The order of the low levels of BeHe₂⁶⁺ (equilateral triangle, R = 0.6 bohr)

Two electrons move in the continuum around fixed nuclei: Be, He(1) and He(2) form an equilateral triangle of side R, where R = 0.6. In atomic units Ĥ = h₁ + h₂ + 1/r₁₂, with h = −∇²/2 − 4/r_Be − 2/r_He(1) − 2/r_He(2). Energies omit the nuclear repulsion, 4/0.6 + 2·8/0.6 ≈ 33.333. The point group is C2v, with Be at (0, 0, 0.26), He(1) at (0, 0.30, −0.26) and He(2) at (0, −0.30, −0.26). Levels are numbered 1¹A₁, 2¹A₁, … in each sector. How much of their order can be proved?

Bounds are rounded outwards (lower ones down, upper ones up). Gaps come from the printed numbers.

The states of h below −1.51 are counted by the eigenvalues above 1 of its Birman–Schwinger kernel. Expanding that in 1950 Sturmians, with a bound on the rest, shows that eigenvalue number 31 is at most 0.94, so there are only 30: 13×a₁ + 7×b₂ + 7×b₁ + 3×a₂. Gaussian orbitals |i⟩ approximate those, and 4×a₁ + 2×b₂ + a₂ + 2×b₁ more allow for correlation. Bounds on their residuals prove h ≥ Σ eᵢ|i⟩⟨i| − 1.51(1 − P), where P projects on all 39. These are the main ones used below, with their radius about the centre of charge, their mean inverse distance from each kind of centre (which shows where they sit) and their e:

orbital | √⟨r²⟩ | ⟨1/r_Be⟩ | ⟨1/r_He(1)⟩ | e
1a₁ | 0.437 | 3.81 | 1.99 | −15.126
2a₁ | 0.669 | 2.15 | 2.06 | −8.714
1b₂ | 0.765 | 1.51 | 1.86 | −7.428
1b₁ | 0.869 | 1.44 | 1.30 | −6.371
3a₁ | 1.2 | 1.28 | 0.97 | −5.298
4a₁ | 1.5 | 0.94 | 0.97 | −3.789
2b₂ | 1.3 | 0.98 | 1.00 | −3.779
5a₁ | 1.6 | 0.88 | 0.84 | −3.554
2b₁ | 1.4 | 0.88 | 0.85 | −3.505

Without repulsion a configuration has its bare energy, the sum of its e. A state with an electron outside P is only known to lie above −15.126 − 1.51 = −16.636, a ceiling on every bound from these orbitals. Bazley's projection restores part of the repulsion: by Cauchy–Schwarz, 1/r₁₂ is at least the operator that is (Q r₁₂ Q)⁻¹ on a set Q of configurations and 0 elsewhere, so that replacement lowers every level. Here Q holds all 1521 products, and the true Ĥ in the same space gives upper bounds (20 s). Each gap is relative to the level's distance below the one-electron ion at −15.122.

level | leading configuration (uncertified) | its bare energy | lower | upper | gap
1¹A₁ | (1a₁)² 99% | −15.126 − 15.126 = −30.252 | −28.046 | −27.877 | 1.3%
1³A₁ | 1a₁ 2a₁ over 99% | −15.126 − 8.714 = −23.840 | −22.519 | −22.488 | 0.42%
2¹A₁ | 1a₁ 2a₁ 97% | −15.126 − 8.714 = −23.840 | −21.989 | −21.832 | 2.3%
1³B₂ | 1a₁ 1b₂ over 99% | −15.126 − 7.428 = −22.554 | −21.294 | −21.265 | 0.47%
1¹B₂ | 1a₁ 1b₂ 98% | −15.126 − 7.428 = −22.554 | −21.018 | −20.926 | 1.6%
1³B₁ | 1a₁ 1b₁ 99% | −15.126 − 6.371 = −21.497 | −20.310 | −20.285 | 0.48%
1¹B₁ | 1a₁ 1b₁ 97% | −15.126 − 6.371 = −21.497 | −20.123 | −20.054 | 1.4%
2³A₁ | 1a₁ 3a₁ 98% | −15.126 − 5.298 = −20.424 | −19.475 | −19.456 | 0.44%
3¹A₁ | 1a₁ 3a₁ 97% | −15.126 − 5.298 = −20.424 | −19.344 | −19.283 | 1.5%
3³A₁ | 1a₁ 4a₁ 91% | −15.126 − 3.789 = −18.915 | −18.161 | −18.132 | 0.96%
4¹A₁ | 1a₁ 4a₁ 93% | −15.126 − 3.789 = −18.915 | −18.099 | −18.036 | 2.2%
2³B₂ | 1a₁ 2b₂ 96% | −15.126 − 3.779 = −18.905 | −18.051 | −18.012 | 1.3%
2¹B₂ | 1a₁ 2b₂ 95% | −15.126 − 3.779 = −18.905 | −18.039 | −17.990 | 1.7%
4³A₁ | 1a₁ 5a₁ 90% | −15.126 − 3.554 = −18.680 | −17.914 | −17.884 | 1.1%
5¹A₁ | 1a₁ 5a₁ 95% | −15.126 − 3.554 = −18.680 | −17.898 | −17.858 | 1.5%
2³B₁ | 1a₁ 2b₁ 97% | −15.126 − 3.505 = −18.631 | −17.854 | −17.822 | 1.2%
2¹B₁ | 1a₁ 2b₁ 96% | −15.126 − 3.505 = −18.631 | −17.842 | −17.804 | 1.4%

The same calculation puts every other level at −17.795 or above, so exactly 9·1 + 8·3 = 33 states lie lower, counting each level's spin and spatial degeneracy. The proved order is 1¹A₁ < 1³A₁ < 2¹A₁ < 1³B₂ < 1¹B₂ < 1³B₁ < 1¹B₁ < 2³A₁ < 3¹A₁ < 3³A₁ < {4¹A₁, 2³B₂, 2¹B₂} < {4³A₁, 5¹A₁} < {2³B₁, 2¹B₁}, with overlapping enclosures in braces.

Separate Temple–Lehmann bounds with correlated Gaussians narrow 1¹A₁ to [−27.8864470, −27.8864320], 1³A₁ to [−22.491253, −22.491117] and 1³B₂ to [−21.268245, −21.268086].

Where one configuration makes up at least half of both a triplet and a singlet of the same symmetry, the best of these enclosures test Hund's rule. The means are those of the pure configuration in each spin:

configuration | levels | ⟨r₁₂⟩ | ⟨1/r₁₂⟩ | singlet − triplet | lower level
1a₁ 2a₁ | 1³A₁, 2¹A₁ | 0.843, 0.661 | 1.37, 2.10 | [0.502117, 0.659253] | triplet
1a₁ 1b₂ | 1³B₂, 1¹B₂ | 0.886, 0.758 | 1.31, 1.72 | [0.250086, 0.342245] | triplet
1a₁ 1b₁ | 1³B₁, 1¹B₁ | 0.944, 0.845 | 1.25, 1.54 | [0.162, 0.256] | triplet
1a₁ 3a₁ | 2³A₁, 3¹A₁ | 1.18, 1.15 | 0.994, 1.21 | [0.112, 0.192] | triplet
1a₁ 4a₁ | 3³A₁, 4¹A₁ | 1.48, 1.47 | 0.825, 0.922 | [0.033, 0.125] | triplet
1a₁ 2b₂ | 2³B₂, 2¹B₂ | 1.27, 1.27 | 0.934, 0.984 | [−0.027, 0.061] | undecided
1a₁ 5a₁ | 4³A₁, 5¹A₁ | 1.48, 1.48 | 0.810, 0.861 | [−0.014, 0.056] | undecided
1a₁ 2b₁ | 2³B₁, 2¹B₁ | 1.41, 1.40 | 0.844, 0.877 | [−0.020, 0.050] | undecided